Building a superpotential for the smeared Cornell potential for charmonium, one function at a time

In the continuum in three dimensions, H = −0.625∇² + V(r), in GeV and GeV⁻¹, for two quarks of mass 1.6, with V(r) = −0.6 erf(2r)/r + 0.18r. Bound the lowest level E with ℓ = 2 and with ℓ = 4 by factorizing H. Errors are relative to the kinetic energy.

Bounds are rounded outwards (lower ones down, upper ones up). Errors come from the printed numbers, unless stated otherwise.

For ℓ = 2 and any φ(r), let A = d/dr − 3/r + φ. On reduced radial functions H = 0.625A†A + L, where L = V + 0.625(φ′ + 6φ/r − φ²), so E ≥ inf L (Barta), as A†A ≥ 0. If the solution of Au = 0 has a finite norm and energy, it gives the upper bound ⟨L⟩. Maximizing inf L is a convex problem. Of 32 candidate terms, each step adds the one that does best and can be rounded and proved in interval arithmetic, with near ties going to the shorter formula. A few of the others, picked by rank, are compared with it, using unrounded and uncertified optima. The tables give each step's bounds, L at a few radii, and the time to round and prove the lower bound. Errors are measured from the middle of the node count's interval.

1. Alone, √r leaves an error of 3.7%. Using √(1 + r) instead would make it 1.8 times as large, and using r/√(4 + r²) instead would make it 4.5 times as large. With φ = 0.42√r, L = 1.70625/√r + 0.06975r − 0.6 erf(2r)/r ≥ 0.982, tightest at r ≈ 4.0. Here u = r³ exp(−0.28r^(3/2)).
2. Adding r e^(−0.5r) removes 94% of the error. That gain would be 94% as large with r/√(1 + r²), under 1% with a constant and under 1% with 1/r. With φ = 0.451√r − 0.1238r e^(−0.5r), L = 1.8321875/√r + 0.052874375r − 0.6 erf(2r)/r − 0.541625e^(−0.5r) + 0.0386875r e^(−0.5r) + 0.06979225r^(3/2) e^(−0.5r) − 0.009579025r²e^(−r) ≥ 0.99752, tightest at r ≈ 2.3 and 4.8. Here u = r³ exp(−451r^(3/2)/1500 − 0.4952e^(−0.5r) − 0.2476r e^(−0.5r)).
3. Adding r e^(−0.01r²) removes 37% of the error. That gain would be 69% as large with r e^(−0.2r), under 1% with a constant and under 1% with 1/r. With φ = 0.486√r − 0.14r e^(−0.5r) − 0.01754r e^(−0.01r²), φ′ = 0.243/√r + 0.07(r − 2)e^(−0.5r) + 0.0003508(r² − 50)e^(−0.01r²) and L ≥ 0.99789, tightest at r ≈ 2.8 and 5.5.
4. Adding r/√(100 + r²) removes 82% of the error. That gain would be 66% as large with r/(1 + r²). With φ = 0.352√r − 0.0425r e^(−0.5r) − 0.021r e^(−0.01r²) + 0.6095r/√(100 + r²), φ′ = 0.176/√r + 0.02125(r − 2)e^(−0.5r) + 0.00042(r² − 50)e^(−0.01r²) + 60.95/(100 + r²)^(3/2) and L ≥ 0.9984, tightest at r ≈ 3.1 and 5.2.
5. Adding r e^(−r²) removes 76% of the error. That gain would be 91% as large with r/√(1 + r²). With φ = 0.325√r − 0.0229r e^(−0.5r) − 0.02197r e^(−0.01r²) + 0.73494r/√(100 + r²) + 0.0095r e^(−r²), φ′ = 0.1625/√r + 0.01145(r − 2)e^(−0.5r) + 0.0004394(r² − 50)e^(−0.01r²) + 73.494/(100 + r²)^(3/2) + 0.0095(1 − 2r²)e^(−r²) and L ≥ 0.998484, tightest at r ≈ 1.8, 3.3 and 5.8.

A validated node count gives 0.998511170 < E < 0.998511171, with a kinetic energy near 0.443.
step | lower | error | upper | error | L(1) | L(2.8) | L(3.9) | L(5.2) | L(8) | time
1 | 0.982 | 3.7% | 0.99910 | 0.13% | 1.179 | 1.001 | 0.982 | 0.996 | 1.086 | 10 ms
2 | 0.99752 | 0.22% | 0.998522 | 0.0024% | 1.0216 | 0.99792 | 0.99806 | 0.99778 | 1.0202 | 30 ms
3 | 0.99789 | 0.14% | 0.9985142 | 0.00068% | 1.0444 | 0.99790 | 0.99833 | 0.99793 | 1.00100 | 90 ms
4 | 0.9984 | 0.025% | 0.998511248 | 0.000017% | 0.99858 | 0.99843 | 0.99844 | 0.99840 | 0.99968 | 0.1 s
5 | 0.998484 | 0.0061% | 0.998511185 | 3.3×10⁻⁶% | 0.998497 | 0.998512 | 0.998500 | 0.998496 | 0.998965 | 0.2 s

Refitting without one term multiplies the final unrounded error by 70 (√r), 5.6 (r e^(−0.5r)), 33 (r e^(−0.01r²)), 21 (r/√(100 + r²)) and 4.1 (r e^(−r²)). At step 5 the dual optimum (uncertified), the lowest-energy distribution that these terms can't rule out, puts probabilities 0.002, 0.064, 0.605 and 0.329 at r ≈ 1.00, 1.85, 3.36 and 5.63. Its ⟨r⟩ ≈ 4.01 and ⟨V⟩ ≈ 0.556 compare with the true 4.00 and 0.555.

For ℓ = 4, L = V + 0.625(φ′ + 10φ/r − φ²).

1. Alone, √r leaves an error of 3.3%. Using √(1 + r) instead would make it 1.4 times as large, and using r/√(1 + r²) instead would make it 3.7 times as large. With φ = 0.4√r, L = 2.625/√r + 0.08r − 0.6 erf(2r)/r ≥ 1.45, tightest at r ≈ 5.6. Here u = r⁵ exp(−4r^(3/2)/15).
2. Adding r/(400 + r²) removes 96% of the error. That gain would be about as large with r/√(400 + r²). With φ = 0.205√r + 34.94r/(400 + r²), L = 1.3453125/√r + 0.153734375r − 0.6 erf(2r)/r + 240.2125/(400 + r²) − 8.953375r^(3/2)/(400 + r²) − 806.67725r²/(400 + r²)² ≥ 1.46798, tightest at r ≈ 3.2 and 6.2. Here u = r⁵ (400 + r²)^(−17.47) exp(−41r^(3/2)/300).
3. Adding r e^(−0.0025r²) removes 64% of the error. That gain would be 96% as large with r/√(400 + r²). With φ = 0.208√r + 81.9r/(400 + r²) − 0.11889r e^(−0.0025r²), φ′ = 0.104/√r − 81.9(20 + r)(r − 20)/(400 + r²)² + 0.00059445(r² − 200)e^(−0.0025r²) and L ≥ 1.46851, tightest at r ≈ 3.7 and 6.6.

A validated node count gives 1.46880311 < E < 1.46880312, with a kinetic energy near 0.565.
step | lower | error | upper | error | L(3) | L(4.3) | L(5.6) | L(7) | L(9) | time
1 | 1.45 | 3.3% | 1.4699 | 0.19% | 1.556 | 1.470 | 1.450 | 1.466 | 1.528 | 20 ms
2 | 1.46798 | 0.15% | 1.468819 | 0.0028% | 1.46809 | 1.46835 | 1.46812 | 1.46853 | 1.4798 | 50 ms
3 | 1.46851 | 0.052% | 1.4688043 | 0.00021% | 1.46905 | 1.46864 | 1.46867 | 1.46858 | 1.47203 | 90 ms

At step 3 the dual optimum (uncertified), the lowest-energy distribution that these terms can't rule out, puts probabilities 0.3035, 0.6962 and 0.0003 at r ≈ 3.81, 6.45 and 25.4. Its ⟨r⟩ ≈ 5.65 and ⟨V⟩ ≈ 0.905 compare with the true 5.65 and 0.904.

These factorizations alone put the excitation energy between 0.46999 and 0.47033.